LiBe⁶⁺ at a bond length of 0.25: bounding the mean square distance from the axis from both sides by a moment bootstrap

An electron moves around two fixed nuclei on the z axis: A, of charge 4, at z = −0.125, and B, of charge 3, at z = 0.125. Its distances are a from A and b from B. E is the ground-state energy. In atomic units, without the constant Coulomb energy between A and B,
  H = −∇²/2 + V, with V = −4/a − 3/b.
Take it as known from a trial state that E ≤ −18.6758. The trial state's other means are not bounds, however. The task is to bound the mean square distance from the axis in the exact state, without a basis set.

Use the prolate spheroidal coordinates λ = 4(a + b) and μ = 4(a − b), and let p = λ² − μ², so that λ ≥ 1, −1 ≤ μ ≤ 1 and V = 8μ/p − 56λ/p. The lowest state is unique and has no nodes, so it is a function of λ and μ. With Δ = ∇²,
  |∇λ|² = 64(λ² − 1)/p, |∇μ|² = 64(1 − μ²)/p, ∇λ·∇μ = 0, Δλ = 128λ/p, Δμ = −128μ/p.
The quantity to bound is the mean of O = −1/64 + λ²/64 + μ²/64 − λ²μ²/64. In the trial state, which comes from a large variational calculation, this mean is about 0.064 (computed).

Let ψ be the lowest state, ⟨X⟩ the mean of X with weight |ψ|², and g = ∇ ln ψ. For any function f, ⟨f(H − E)⟩ = 0, which after integrating by parts reads
  ⟨f|g|²/2 + f(V − E) − Δf/4⟩ = 0.
For any vector field Y, integrating by parts gives
  ⟨Y·g + div Y/2⟩ = 0,
where div(h∇v) = ∇h·∇v + hΔv. Here Y and ∇f must stay bounded near the charges, have no jumps, and grow at most like a power, so that no boundary term is left. The bootstrap keeps a few of these identities, forgets that they come from a wave function, and allows any probability distribution of the configuration and of g that satisfies them. The bound is the most extreme mean of any allowed distribution. An identity that this distribution already satisfies can't improve it alone. One that it violates may not either, if other distributions tie with it. To prove a bound, add the identities with multipliers, so that f and Y become sums. Completing the square in g gives
  ⟨f(V − E) − Δf/4 + div Y/2 − |Y|²/(2f)⟩ ≤ 0, provided that f ≥ 0.
As f ≥ 0, this stays true with E raised to −18.6758. Call the function in these brackets U. Then if O + U ≥ C everywhere, ⟨O⟩ ≥ C, and if O − U ≤ C everywhere, ⟨O⟩ ≤ C. “Proved” means that this was verified rigorously for all configurations by Bernstein subdivision. Proved bounds are rounded outwards. Limits are for ε → 0⁺, and a vanishing probability can still add to a mean that is large there. The distributions are rounded, so they meet even the kept identities only to within about 3% of their terms.

Each round scans a list of 26 simple identities for single additions, taking each f with its matching Y. It also looks for groups, by adding all the identities up to some degree and, if they gain, dropping the least useful in turn. It sets aside additions that gain too little, are numerically doubtful, or would bring more than 6 new identities or 14 in all. Of the rest it keeps the one with the largest estimate of ln(old gap/new gap)/(n + 1), even if another has a better bound. Here n is the number of identities added, and the gap is to the trial state's mean of O. Any other additions shown are picked afterwards, and only if their bounds are worse and don't nearly tie. The tests on the distributions also come afterwards, and play no part in the choice.

First the lower bound. Start with (1) and (2):
  (1) f = 1: ⟨|g|²⟩/2 + 8⟨μ/p⟩ − 56⟨λ/p⟩ − E = 0.
  (2) Y = ∇λ: ⟨∇λ·g⟩ + 64⟨λ/p⟩ = 0.
These alone give nothing beyond the range of O itself (computed).

Round 1. Some of the candidate identities:
  (3) Y = ∇μ: ⟨∇μ·g⟩ − 64⟨μ/p⟩ = 0.
  (4) Y = μ∇μ: ⟨μ∇μ·g⟩ + 32⟨1/p⟩ − 96⟨μ²/p⟩ = 0.
  (5) f = λ: ⟨λ|g|²⟩/2 − 32⟨λ/p⟩ − 56⟨λ²/p⟩ + 8⟨λμ/p⟩ − E⟨λ⟩ = 0.
  (6) Y = μ²∇λ: ⟨μ²∇λ·g⟩ + 64⟨λμ²/p⟩ = 0.
  (7) Y = λμ∇μ: ⟨λμ∇μ·g⟩ + 32⟨λ/p⟩ − 96⟨λμ²/p⟩ = 0.
  (8) f = λ²: ⟨λ²|g|²⟩/2 + 32⟨1/p⟩ − 96⟨λ²/p⟩ − 56⟨λ³/p⟩ + 8⟨λ²μ/p⟩ − E⟨λ²⟩ = 0.
  (9) Y = μ∇λ: ⟨μ∇λ·g⟩ + 64⟨λμ/p⟩ = 0.
Adding identities to those kept so far would give (computed):
  (3), (4), (5), (6), (7) and (8): ⟨O⟩ ≥ 0.034
  (3): no gain (meaning under about 1% of what is left to gain)
  (4): no gain
  (9): no gain
Keep (3), (4), (5), (6), (7) and (8). Leaving one of them out would give, for example (computed):
  (3), (4), (5), (6) and (8) alone: ⟨O⟩ ≥ 0.030
  (3), (4), (5), (6) and (7) alone: ⟨O⟩ ≥ 0.019
With f = 0.0447 − 0.004λ + 0.0004λ² and Y = (0.03 − 0.0066μ²)∇λ + (0.0055 − 0.015μ + 0.003λμ)∇μ, ⟨O⟩ ≥ 0.032 is proved.
The allowed distribution with the smallest ⟨O⟩ is about this one (computed), which no wave function has:
  probability 0.503 at λ = 2.28, μ = −0.12 (0.27 from A), with g = −0.794∇λ − 0.17∇μ
  probability 0.22 at λ = 1.27, μ = −0.59 (0.085 from A), with g = −0.688∇λ − 0.301∇μ
  probability 0.2 at λ = 4.6, μ = 1 (on the axis, 0.45 from B), with g = −0.673∇λ − 0.12∇μ
  probability 0.077 at λ = 1.55, μ = 1 (on the axis, 0.069 from B), with g = −0.593∇λ + 0.12∇μ

Round 2. Some of the candidate identities, tested on this distribution with E = −18.6758:
  (10) Y = λμ²∇λ: ⟨λμ²∇λ·g⟩ + 96⟨λ²μ²/p⟩ − 32⟨μ²/p⟩ = 0.
    Here the left side is −46.9 + 42.9 − 4.1 ≈ −8.1.
  (11) Y = λ∇μ: ⟨λ∇μ·g⟩ − 64⟨λμ/p⟩ = 0.
    Here the left side is −5.15 + 1.67 ≈ −3.48.
  (12) f = μ: ⟨μ|g|²⟩/2 + 32⟨μ/p⟩ − 56⟨λμ/p⟩ + 8⟨μ²/p⟩ − E⟨μ⟩ = 0.
    Here the left side is 1.62 − 1.58 + 1.46 + 1.01 + 1.62 ≈ 4.13.
  (9) as above.
    Here the left side is −6.28 − 1.67 ≈ −7.95.
Adding identities to those kept so far would give (computed):
  (10): ⟨O⟩ ≥ 0.048
  (11): ⟨O⟩ ≥ 0.035
  (9) and (12): ⟨O⟩ ≥ 0.040
Keep (10). With f = 0.04875 − 0.0048λ + 0.0002λ² and Y = (0.0292 + 0.0025μ² − 0.0025λμ²)∇λ + (0.00595 − 0.0037μ − 0.004λμ)∇μ, ⟨O⟩ ≥ 0.0472 is proved.
The allowed distribution with the smallest ⟨O⟩ is about this one (computed), which no wave function has:
  probability 0.482 at λ = 1.5, μ = −0.48 (0.13 from A), with g = −0.688∇λ − 0.253∇μ
  probability 0.31 at λ = 3.28, μ = −0.37 (0.36 from A), with g = −0.808∇λ − 0.346∇μ
  probability 0.17 at λ = 3.6, μ = 1 (on the axis, 0.33 from B), with g = −0.666∇λ + 0.357∇μ
  probability 0.038 at λ = 1.3, μ = 1 (on the axis, 0.038 from B), with g = −0.664∇λ + 0.069∇μ

Round 3. Some of the candidate identities, tested on this distribution with E = −18.6758:
  (12) as above.
    Here the left side is −1.64 − 1.79 + 4.73 + 1.03 − 2.58 ≈ −0.25.
  (9) as above.
    Here the left side is 2.89 − 5.41 ≈ −2.52.
  (13) Y = λ∇λ: ⟨λ∇λ·g⟩ + 96⟨λ²/p⟩ − 32⟨1/p⟩ = 0.
    Here the left side is −96 + 108 − 11 ≈ 1.
  (14) Y = μ²∇μ: ⟨μ²∇μ·g⟩ + 64⟨μ/p⟩ − 128⟨μ³/p⟩ = 0.
    Here the left side is −0.76 − 3.59 − 5.30 ≈ −9.65.
Adding identities to those kept so far would give (computed):
  (9) and (12): ⟨O⟩ ≥ 0.0518
  (13): ⟨O⟩ ≥ 0.0488
  (9): ⟨O⟩ ≥ 0.0481
  (14): ⟨O⟩ ≥ 0.0524
Keep (14). With f = 0.05955 − 0.0052λ + 0.0002λ² and Y = (0.0361 + 0.0028μ² − 0.0026λμ²)∇λ + (0.0072 − 0.0057μ − 0.004λμ − 0.001μ²)∇μ, ⟨O⟩ ≥ 0.052 is proved.

Round 4. Some of the candidate identities:
  (15) f = μ²: ⟨μ²|g|²⟩/2 − 32⟨1/p⟩ + 96⟨μ²/p⟩ − 56⟨λμ²/p⟩ + 8⟨μ³/p⟩ − E⟨μ²⟩ = 0.
Adding identities to those kept so far would give (computed):
  (11): ⟨O⟩ ≥ 0.0527
  (15): ⟨O⟩ ≥ 0.0539
  (9) and (12): ⟨O⟩ ≥ 0.0526
  (9): ⟨O⟩ ≥ 0.0526
  (11) and (15): ⟨O⟩ ≥ 0.0550
Keep (11) and (15). With f = 0.05843 − 0.0052λ + 0.0002λ² + 0.003μ² and Y = (0.03528 + 0.0048μ² − 0.0026λμ²)∇λ + (0.0079 − 0.0005λ − 0.0031μ − 0.0036λμ − 0.0004μ²)∇μ, ⟨O⟩ ≥ 0.0546 is proved.

Now the upper bound. Start with (1) and (2).
No bound is found with these alone, so the search first adds (8) and (16):
  (16) Y = λ²∇λ: ⟨λ²∇λ·g⟩ + 128⟨λ³/p⟩ − 64⟨λ/p⟩ = 0.
With f = 0.00114λ² − 0.0004 and Y = (0.002 + 0.0004λ²)∇λ, ⟨O⟩ ≤ 0.16 is proved.
The allowed distribution with the largest ⟨O⟩ is about this one (computed), which no wave function has:
  probability 0.78 at λ = 1.35, μ = −1 (on the axis, 0.044 from A), with g = −1.63∇λ
  probability 0.22 at λ = 6.8, μ = 0 (in the midplane), with g = −0.392∇λ

Round 1. Some of the candidate identities, tested on this distribution with E = −18.6758:
  (10) as above.
    Here the left side is −110 + 166 − 30 ≈ 26.
  (3) as above.
    Here the left side is 0 + 60.7 ≈ 60.7.
  (9) as above.
    Here the left side is 81.4 − 81.9 ≈ −0.5.
  (5) as above.
    Here the left side is 97 − 42 − 109 − 10 + 48 ≈ −16.
  (13) as above.
    Here the left side is −147 + 187 − 30 ≈ 10.
  (11) as above.
    Here the left side is 0 + 81.9 ≈ 81.9.
Adding identities to those kept so far would give (computed):
  (10): ⟨O⟩ ≤ 0.103
  (3): ⟨O⟩ ≤ 0.142
  (9): ⟨O⟩ ≤ 0.156
  (5) and (13): ⟨O⟩ ≤ 0.109
  (11): ⟨O⟩ ≤ 0.142
Keep (10). With f = 0.0002 + 0.00127λ² and Y = (0.0002 + 0.00056λ² + 0.002λμ²)∇λ, ⟨O⟩ ≤ 0.104 is proved.
The allowed distribution with the largest ⟨O⟩ is about this one (computed), which no wave function has:
  probability 0.67 at λ = 2.28, μ = −0.05 (0.28 from A), with g = −0.459∇λ
  probability 0.33 at λ = 1.78, μ = −1 (on the axis, 0.098 from A), with g = −1.31∇λ
  probability 3.8ε² at λ = 1/ε + 1, μ = 0 (far away, in the midplane), with g = −0.441∇λ
  probability 0.23ε at λ = 1, μ = ε − 1 (at A), with g = −1.88∇λ

Round 2. Some of the candidate identities, tested on this distribution with E = −18.6758:
  (3) as above.
    Here the left side is 0 + 17.5 ≈ 17.5.
  (4) as above.
    Here the left side is 0 + 12.7 − 25.7 ≈ −13.0.
  (11) as above.
    Here the left side is 0 + 25.6 ≈ 25.6.
  (13) as above.
    Here the left side is −86 + 122 − 13 ≈ 23.
  (9) as above.
    Here the left side is 28.5 − 25.6 ≈ 2.9.
  (5) as above.
    Here the left side is 40.6 − 21.8 − 71.0 − 3.2 + 39.5 ≈ −15.9.
Adding identities to those kept so far would give (computed):
  (11): ⟨O⟩ ≤ 0.096
  (3): ⟨O⟩ ≤ 0.098
  (9): ⟨O⟩ ≤ 0.102
  (3), (4) and (13): ⟨O⟩ ≤ 0.081
  (5) and (13): ⟨O⟩ ≤ 0.090
Keep (3), (4) and (13). Leaving one of them out would give, for example (computed):
  (3) and (4) alone: ⟨O⟩ ≤ 0.094
  (3) and (13) alone: ⟨O⟩ ≤ 0.095
With f = 0.02843 + 0.00163λ² and Y = (0.019 + 0.0014λ + 0.0008λ² + 0.0018λμ²)∇λ + (0.0038 − 0.005μ)∇μ, ⟨O⟩ ≤ 0.0815 is proved.
The allowed distribution with the largest ⟨O⟩ is about this one (computed), which no wave function has:
  probability 0.61 at λ = 1.65, μ = −0.35 (0.16 from A), with g = −0.726∇λ − 0.17∇μ
  probability 0.23 at λ = 4.4, μ = −0.1 (0.54 from A), with g = −0.679∇λ − 0.072∇μ
  probability 0.16 at λ = 2.8, μ = −1 (on the axis, 0.23 from A), with g = −0.831∇λ − 0.21∇μ
  probability 0.14ε at λ = 1 + ε, μ = 1 (at B), with g = −0.765∇λ + 0.04∇μ

Round 3. Some of the candidate identities, tested on this distribution with E = −18.6758:
  (17) f = μ³: ⟨μ³|g|²⟩/2 − 96⟨μ/p⟩ + 192⟨μ³/p⟩ − 56⟨λμ³/p⟩ + 8⟨μ⁴/p⟩ − E⟨μ³⟩ = 0.
    Here the left side is −3.84 + 3.52 + 7.02 + 0.68 + 0.78 − 3.48 ≈ 4.68.
  (18) Y = μ³∇λ: ⟨μ³∇λ·g⟩ + 64⟨λμ³/p⟩ = 0.
    Here the left side is 9.32 − 0.78 ≈ 8.54.
  (9) as above.
    Here the left side is 16.0 − 8.7 ≈ 7.3.
  (11) as above.
    Here the left side is −3.93 + 8.72 ≈ 4.79.
  (5) as above.
    Here the left side is 35.6 − 18.4 − 62.8 − 1.1 + 46.1 ≈ −0.6.
  (19) Y = λμ∇λ: ⟨λμ∇λ·g⟩ + 96⟨λ²μ/p⟩ − 32⟨μ/p⟩ = 0.
    Here the left side is 38.8 − 34.6 + 1.2 ≈ 5.4.
Adding identities to those kept so far would give (computed):
  (17) and (18): ⟨O⟩ ≤ 0.0743
  (9): ⟨O⟩ ≤ 0.0785
  (11): ⟨O⟩ ≤ 0.0777
  (5): ⟨O⟩ ≤ 0.0806
  (19): ⟨O⟩ ≤ 0.0802
Keep (17) and (18). Leaving one of them out would give, for example (computed):
  (17) alone: ⟨O⟩ ≤ 0.0792
  (18) alone: ⟨O⟩ ≤ 0.0780
With f = 0.06286 + 0.001853λ² + 0.00055μ³ and Y = (0.0422 + 0.0024λ + 0.0009λ² + 0.002λμ² + 0.0008μ³)∇λ + (0.0092 − 0.011μ)∇μ, ⟨O⟩ ≤ 0.0747 is proved.
The allowed distribution with the largest ⟨O⟩ is about this one (computed), which no wave function has:
  probability 0.488 at λ = 1.81, μ = −0.16 (0.21 from A), with g = −0.719∇λ − 0.16∇μ
  probability 0.21 at λ = 4.3, μ = −0.1 (0.53 from A), with g = −0.713∇λ − 0.11∇μ
  probability 0.093 at λ = 1.26, μ = 0.71 (0.069 from B), with g = −0.73∇λ − 0.021∇μ
  probability 0.09 at λ = 3.1, μ = −1 (on the axis, 0.26 from A), with g = −0.795∇λ − 0.252∇μ
  probability 0.061 at λ = 1.26, μ = −0.86 (0.050 from A), with g = −0.733∇λ − 0.285∇μ
  probability 0.058 at λ = 3.2, μ = 1 (on the axis, 0.28 from B), with g = −0.805∇λ + 0.022∇μ

Round 4. Some of the candidate identities, tested on this distribution with E = −18.6758:
  (9) as above.
    Here the left side is 5.05 − 3.96 ≈ 1.09.
  (6) as above.
    Here the left side is −10.7 + 11.6 ≈ 0.9.
  (7) as above.
    Here the left side is 0.8 + 18.3 − 17.4 ≈ 1.7.
  (19) as above.
    Here the left side is 13.1 − 13.2 + 1.0 ≈ 0.9.
  (11) as above.
    Here the left side is −3.55 + 3.96 ≈ 0.41.
Adding identities to those kept so far would give (computed):
  (9): no gain
  (6) and (7): ⟨O⟩ ≤ 0.0715
  (6): ⟨O⟩ ≤ 0.0741
  (19): no gain
  (7): ⟨O⟩ ≤ 0.0739
  (11): no gain
Keep (6) and (7). With f = 0.03698 + 0.001567λ² + 0.00026μ³ and Y = (0.0269 + 0.0009λ + 0.0008λ² − 0.0056μ² + 0.0031λμ² + 0.0005μ³)∇λ + (0.00566 − 0.016μ + 0.006λμ)∇μ, ⟨O⟩ ≤ 0.0718 is proved.

Together, 0.0546 ≤ ⟨O⟩ ≤ 0.0718.